Sharing the kinetic energy among the terms of the potential −4/r^(3/2) − 1/r

In the continuum in three dimensions, H = −∇² + V(r) (ħ = 1, mass ½), with V(r) = −4/r^(3/2) − 1/r. Bound the lowest level E for ℓ = 0, ℓ = 4 and ℓ = 6 by splitting H into two one-term problems. Errors, in brackets, are relative to the binding energy.

Bounds are rounded outwards (lower ones down, upper ones up), and the scaled levels ε are rounded down. Errors come from the printed numbers.

Give each term a share x of T = −∇². The lowest level of a sum is at least the sum of the lowest levels, which by scaling are 256ε/x³ for −4/r^(3/2) and ε/x for −1/r. Each ε is the level for coefficients of unit size. It depends on λ, where the centrifugal term is (λ² − ¼)/r². For −1/r, ε = −1/(1 + 2λ)². Validated node counts bound ε from below in the other cases. The best shares make ⟨T⟩ equal in the pieces' own ground states. Next, λ²/r² can have its own shares y, so that a piece's kinetic part is proportional to x(−d²/dr² − 1/(4r²)) + yλ²/r², and its own λ is λ√(y/x). The best y make the pieces agree on ⟨1/r²⟩ too. Moments are uncertified, as is a piece's slack, which is its energy in the true state minus its lowest level. Errors are measured from the middle of the true level's interval.

For ℓ = 0, λ = 0.5, and the true level has −91.642 < E < −91.641, ⟨T⟩ ≈ 259 and ⟨1/r²⟩ ≈ 621. With ε = −0.29863 and −0.25, equal shares give −611.6 − 0.5, or E ≥ −613 (569%), and ⟨T⟩ ≈ 3670 and 1.00. Shares 0.969 and 0.031 give −84.024 − 8.065, or E ≥ −92.09 (0.49%), with ⟨T⟩ ≈ 260 and 260, and ⟨1/r²⟩ ≈ 627 and 520. With both kinds of share:
term | x | y | own λ | ε | level | ⟨1/r²⟩ | share of slack
−4/r^(3/2) | 0.954 | 0.9799 | 0.50674 | −0.284473 | −83.876 | 622 | 5%
−1/r | 0.046 | 0.0201 | 0.33051 | −0.362449 | −7.879 | 624 | 95%
This sums to E ≥ −91.76 (0.13%), so y removes 74% of the error. The radial function exp(−½r/b) has ⟨H⟩ ≈ 0.25/b² − 1.77245/b^(3/2) − 0.5/b. At b = 0.0331 that is 228.18 − 294.33 − 15.11, so E ≤ −81.2 (11%). The radial function exp(−½(r/b)^0.7) has ⟨H⟩ ≈ 0.0433454/b² − 0.49221/b^(3/2) − 0.202603/b. At b = 0.013 that is 256.482 − 332.074 − 15.585, so E ≤ −91.17 (0.51%).

For ℓ = 4, λ = 4.5, and the true level has −0.03428436 < E < −0.03428435, ⟨T⟩ ≈ 0.0557 and ⟨1/r²⟩ ≈ 0.00252. With ε = −0.00000809249 and −0.01, equal shares give −0.01657 − 0.02000, or E ≥ −0.0366 (6.8%), and ⟨T⟩ ≈ 0.0994 and 0.0400. Shares 0.577 and 0.423 give −0.010784 − 0.023641, or E ≥ −0.03443 (0.42%), with ⟨T⟩ ≈ 0.0561 and 0.0559, and ⟨1/r²⟩ ≈ 0.00257 and 0.00248. With both kinds of share:
term | x | y | own λ | ε | level | ⟨1/r²⟩
−4/r^(3/2) | 0.41 | 0.592 | 5.4073 | −0.00000289158 | −0.01074048 | 0.00252
−1/r | 0.59 | 0.408 | 3.7421 | −0.0138924 | −0.02354644 | 0.00251
This sums to E ≥ −0.0342870 (0.0077%), so y removes 98% of the error. The radial function r⁴ exp(−½(r/b)^0.84) has ⟨H⟩ ≈ 0.06758576/b² − 0.0495386467/b^(3/2) − 0.05191858/b. At b = 1.1 that is 0.05585600 − 0.04293931 − 0.04719871, so E ≤ −0.0342820 (0.0069%).

For ℓ = 6, λ = 6.5, and the true level has −0.012098270 < E < −0.012098269, ⟨T⟩ ≈ 0.0174 and ⟨1/r²⟩ ≈ 0.000387. With ε = −0.00000101928 and −1/196, equal shares give −0.002087 − 0.010204, or E ≥ −0.01230 (1.7%), and ⟨T⟩ ≈ 0.0125 and 0.0204. Shares 0.46 and 0.54 give −0.0026808 − 0.0094482, or E ≥ −0.012129 (0.25%), with ⟨T⟩ ≈ 0.0175 and 0.0175, and ⟨1/r²⟩ ≈ 0.000393 and 0.000385. With both kinds of share:
term | x | y | own λ | ε | level | ⟨1/r²⟩
−4/r^(3/2) | 0.3 | 0.47 | 8.1358 | −0.000000282035 | −0.002674110 | 0.000387
−1/r | 0.7 | 0.53 | 5.6559 | −0.00659715 | −0.009424500 | 0.000387
This sums to E ≥ −0.01209861 (0.0028%), so y removes 99% of the error. The radial function r⁶ exp(−½(r/b)^0.88) has ⟨H⟩ ≈ 0.090261326/b² − 0.036656831/b^(3/2) − 0.042895014/b. At b = 2.28 that is 0.017363290 − 0.010647623 − 0.018813603, so E ≤ −0.01209793 (0.0028%).